Exactly solvable pieces for the mixed-spin (1, 1/2) Heisenberg model on a partly triangle-decorated CdSO₄ net, J = (1/4, −1, 1)

Spins 1 (A sites) and 1/2 (B sites) sit on the infinite CdSO₄ net with an extra site joined to both ends of each bond of one kind. Its 3D cell has four sites (A1, A2, B1, B2), and A1(1,0,0) is A1 shifted by (1,0,0) cells. Each cell's eight bonds form three symmetry classes:
class 1, J₁ = 1/4: A1–A1(1,0,0), A2–A2(0,1,0) (original bonds, making chains)
class 2, J₂ = −1: A1–A2, A1–A2(0,0,1) (original bonds, making chains)
class 3, J₃ = 1: A1–B1, A1–B2, A2–B1, A2–B2(0,0,−1) (making chains)
H = Σ J Sᵢ·Sⱼ counts each bond once, with ħ = 1. Bound the ground-state energy per site, e.

Decimal bounds are rounded outwards (lower ones down, upper ones up). Gaps and percentages come from the printed numbers.

Let cₖ be the mean of ⟨S·S⟩ over class k. The classes have 1/2, 1/2 and 1 bonds per site, so e = (1/8)c₁ − (1/2)c₂ + c₃. An operator inequality on a small piece, averaged over its symmetry copies, constrains c₁, c₂ and c₃ in any state. Minimizing e under such constraints gives a lower bound. A piece's sites are numbered as listed, and a sum of spins shares its letter with its quantum number.

Single bonds allow −2 ≤ c₁, c₂ ≤ 1 for spins 1 and 1 and −1 ≤ c₃ ≤ 1/2 for spins 1/2 and 1, so e ≥ −7/4, with the optimum c = (−2, 1, −1).

Stars.
(a) On the two-arm star {B1, A1, A2}, K = S₂+S₃ and T = S₁+K give S₁·K = (1/2)T(T+1) − (1/2)K(K+1) − 3/8, with minimum −3/2 at (K, T) = (2, 3/2) (next −1 at (1, 1/2), then 0 at (0, 1/2)). Its two bonds of class 3 give 2c₃ ≥ −3/2, which the last optimum's −2 violates.
(b) On the four-arm star {A1, B1, B2, A1(1,0,0), A1(−1,0,0)}, K = S₂+S₃+S₄+S₅ and T = S₁+K give S₁·K = (1/2)T(T+1) − (1/2)K(K+1) − 1, with minimum −4 at (K, T) = (3, 2) (next −3 at (2, 1), then −2 at (1, 0)). Its bonds 1–4, 1–5 (class 1) and 1–2, 1–3 (class 3) give 2c₁ + 2c₃ ≥ −4, which the last optimum's −6 violates.
By c₂ ≤ 1, (a) and (b), e = (1/2)(−c₂) + (7/16)(2c₃) + (1/16)(2c₁ + 2c₃) ≥ −1/2 − 21/32 − 1/4 = −45/32, now at c = (−5/4, 1, −3/4).

Simplices gain nothing, as c = (−5/4, 1, −3/4) still satisfies the one inequality kept for these pieces: c₂ + 2c₃ ≥ −2, from equal weights on the triangle {B1, A1, A2}.

Pieces with weighted inner bonds.
(c) On the triangle {B1, A1, A2}, K = S₂+S₃ and T = S₁+K give 4S₁·K + S₂·S₃ = 2T(T+1) − (3/2)K(K+1) − 7/2, with minimum −5 at (K, T) = (1, 1/2) and (2, 3/2) (next −2 at (0, 1/2), then 1 at (1, 3/2)). Its bonds 2–3 (class 2) and 1–2, 1–3 (class 3), counted with their weights, give c₂ + 8c₃ ≥ −5, which the last optimum's −5 just meets.
They gain nothing, as c = (−5/4, 1, −3/4) still satisfies all 17 inequalities kept for these pieces. The others aren't listed here.

Trial states give upper bounds.
Put B1 and B2 down and A1 and A2 up, reversing with each step along the first or second axis. Then 2 of 2, 0 of 2 and 4 of 4 bonds are antiparallel, so c = (−1, 1, −1/2) and e ≤ −9/8 = −1.125.
On each antiparallel bond of class 3, with i up and j down, now apply exp(−2iθ SˣᵢSʸⱼ), and write s = sin θ, u = cos θ. These gates commute, and a partner of spin S shortens a site's mean spin by u^(2S). Summing 2S over a site's partners gives m = 2 (A1, A2) and 4 (B1, B2). With g = uᵐ⁻¹, a gated bond's ⟨S·S⟩ is multiplied by gᵢgⱼ + s(gᵢ + gⱼ), and any other's by u^(2S) for each partner that its ends don't share:
  c₁ = −u⁴
  c₂ = u²
  c₃ = −(1/2)u⁴ − (1/2)su − (1/2)su³
At s = 0.25, c ≈ (−225/256, 0.9375, −0.67395) and e ≤ −1.2525.

Each row keeps the pieces above it, except in the last column. Gaps run from the exact fractions above to the −1.2525 of the gated state, relative to its magnitude.
pieces added | inequalities kept for these pieces (the strongest for each left side) | e ≥ | gap | e ≥ from these and single bonds
single bonds | 6 | −1.7500 | 40% | −1.7500
stars | 16 | −1.4063 | 12% | −1.4063
simplices | 1 | −1.4063 | 12% | −1.7500
pieces with weighted inner bonds | 17 | −1.4063 | 12% | −1.4948
The last column also rests on:
  6c₁ + 3c₂ + 5c₃ ≥ −25/2, from weights 3 (1–2, 1–3, 1–4, 1–5) and 2 (4–5) on the 5-site piece {A1, A1(1,0,0), A1(−1,0,0), B1, A2}
  for pieces with weighted inner bonds, e = (259/384)(−c₂) + (43/384)(c₂ + 8c₃) + (1/48)(6c₁ + 3c₂ + 5c₃) ≥ −259/384 − 215/384 − 25/96 = −287/192
Of the inequalities kept in all rows together, 29 aren't printed above, as no bound in the table needs them.

So −1.4063 ≤ e ≤ −1.2525. The gated state leaves slack 0.0625 in c₂ ≤ 1, 0.1521 in (a) and 0.8943 in (b). Multiplied by 1/2, 7/16 and 1/16, that is 20%, 43% and 36% of the gap of 0.1538 (99% in all, owing to rounding). With e ≤ −1.2525, single bonds and the lettered inequalities force −1.426 ≤ c₁ ≤ −0.020; c₂ ≥ 0.747; −0.750 ≤ c₃ ≤ −0.574. Separable pairs have c₃ ≥ −1/2, so there are entangled bonds in class 3.

Varying J₃ alone also uses:
  2c₁ ≥ −3, from equal weights on the two-arm star {A1, A1(1,0,0), A1(−1,0,0)}
The bound is then a broken line:
J₃ | optimal c | e ≥
0 to 1/8 | (−3/2, 1, −1/2) | −11/16 − (1/2)J₃
1/8 to 2 | (−5/4, 1, −3/4) | −21/32 − (3/4)J₃